A donor with three different masses

The masses along x, y and z are 1, 1.25 and 2.5. In effective atomic units H = ½p_x² + 0.4p_y² + 0.2p_z² − 1/r. Enclose E, the second level with odd parity under x → −x, odd parity under y → −y and odd parity under z → −z, in the 3D continuum.

Bounds are rounded outwards (lower ones down, upper ones up). Gaps and percentages come from the printed numbers.

Lowering every inverse mass to 0.4 leaves a Coulomb level with n = 5, so E ≥ −1/(2·0.4·5²) ≥ −0.05000.

To prove E ≥ ε, show that H − ε has at most one negative eigenvalue. For a share t of the kinetic energy, write H − ε = [t(p² + λ²)/2 − 1/r] + W. The bracket is diagonal in the Sturmians, which are Coulomb functions with the common exponent λ and ⟨1/r⟩ = 1. Its entries are tλn − 1, with n = radial nodes + ℓ + 1, so only the first few are negative. W is a sum of squares ‖Xψ‖². Projecting each Xψ on a few Sturmians can only lower it, and leaves a finite matrix (Bazley–Fox).

Take t = 0.4, λ = 0.43 and ε = −0.03699, so that W = 0.3p_x² + 0.2p_y² + 0.00001. Drop the last term, which is positive. Let c₁ to c₅ be ψ's coefficients on (nℓ, abs(m)) = (4f, 2), (5f, 2), (6f, 2), (6h, 4), (6h, 2). The bracket is nonnegative on all others, and on these it gives
  −0.312c₁² − 0.14c₂² + 0.032c₃² + 0.032c₄² + 0.032c₅².
Projected on n ≤ 5, the term in p_x² adds
  0.1622(c₁ + (5√2/44)c₂ − (1/11)c₃ − (7√15/44)c₄ + (7√5/44)c₅)²
  + 0.08795(c₂ + (√2/3)c₃ + (√30/30)c₄ − (√10/30)c₅)²
  + 0.06450(c₃)²
  + 0.06450(c₄)²
  + 0.06450(c₅)².
The term in p_y² adds
  0.1081(c₁ + (5√2/44)c₂ − (1/11)c₃ + (7√15/44)c₄ + (7√5/44)c₅)²
  + 0.05864(c₂ + (√2/3)c₃ − (√30/30)c₄ − (√10/30)c₅)²
  + 0.04300(c₃)²
  + 0.04300(c₄)²
  + 0.04300(c₅)².
The sum has the diagonal −0.0417, 0.0136, 0.174, 0.247, 0.175. Eliminating c₅ down to c₁ gives the pivots 0.175, 0.246, 0.173, −0.011, 0.121. With only one negative pivot, E ≥ −0.03699.

Now every square is projected on n ≤ N + 1 and ℓ ≤ max ℓ + 1. The upper bound is Rayleigh–Ritz's on n ≤ N, with its own λ, and both are checked in interval arithmetic.
N | max ℓ | functions | λ | t | lower | upper | gap/binding | seconds, given λ
5 | 4 | 2 | 0.4 | 0.38 | −0.0314 | −0.0269 | 0.16 | 0.08
6 | 5 | 5 | 0.4 | 0.37 | −0.0300 | −0.0276 | 0.083 | 0.07
8 | 7 | 14 | 0.4 | 0.36 | −0.028913 | −0.02868 | 0.0081 | 0.09
10 | 9 | 30 | 0.4 | 0.36 | −0.0288366 | −0.0288201 | 5.7e-4 | 0.09
13 | 12 | 70 | 0.5 | 0.23 | −0.02882915 | −0.02882866 | 1.7e-5 | 0.1
17 | 13 | 154 | 0.5 | 0.23 | −0.028828881 | −0.028828868 | 4.5e-7 | 0.2
The binding energy obeys 0.028828868 ≤ −E ≤ 0.028828881, and relative gaps use its lower end. The earlier lower bounds fall short of the best upper one by 73% (heaviest mass) and 28% (the worked projection).

At N = 13 and ε = −0.02882915, W = 0.385p_x² + 0.285p_y² + 0.085p_z² + 0.00007915. Without the term in p_x², the bound is −0.047; without p_y², the bound is −0.043; without p_z², the bound is −0.0340.

Keeping only the lowest angular momenta, at N = 13 and the same λ, with t searched afresh:
max ℓ | its weight in ψ at N = 17 (uncertified) | lower | upper
3 | 0.9296 | −0.0329 | −0.0272
5 | 0.0646 | −0.02920 | −0.02863
7 | 0.0054 | −0.028846 | −0.028811
9 | 3.4e-4 | −0.02882987 | −0.0288276

The best Ritz function's moments (uncertified) are ⟨1/r⟩ ≈ 0.0577, ⟨x²⟩ ≈ 194, ⟨y²⟩ ≈ 178, ⟨z²⟩ ≈ 158, ⟨p_x²⟩ ≈ 0.0208, ⟨p_y²⟩ ≈ 0.0242 and ⟨p_z²⟩ ≈ 0.0437.

Other levels, bounded the same way:
sector | level | lower | upper | level − E ≥ | ≤
even in x, even in y, even in z | 1 | −0.715848 | −0.715748 | −0.687020 | −0.686919
even in x, even in y, odd in z | 1 | −0.219996 | −0.219994 | −0.191168 | −0.191165
even in x, odd in y, even in z | 1 | −0.168795 | −0.168793 | −0.139967 | −0.139964
odd in x, odd in y, odd in z | 1 | −0.044306 | −0.044304 | −0.015478 | −0.015475

Varying the mass along z:
mass along z | binding at least | at most
0.75 | 0.019480 | 0.019483
1.75 | 0.025821 | 0.025822
2.5 | 0.028828 | 0.028829
3.5 | 0.031875 | 0.031876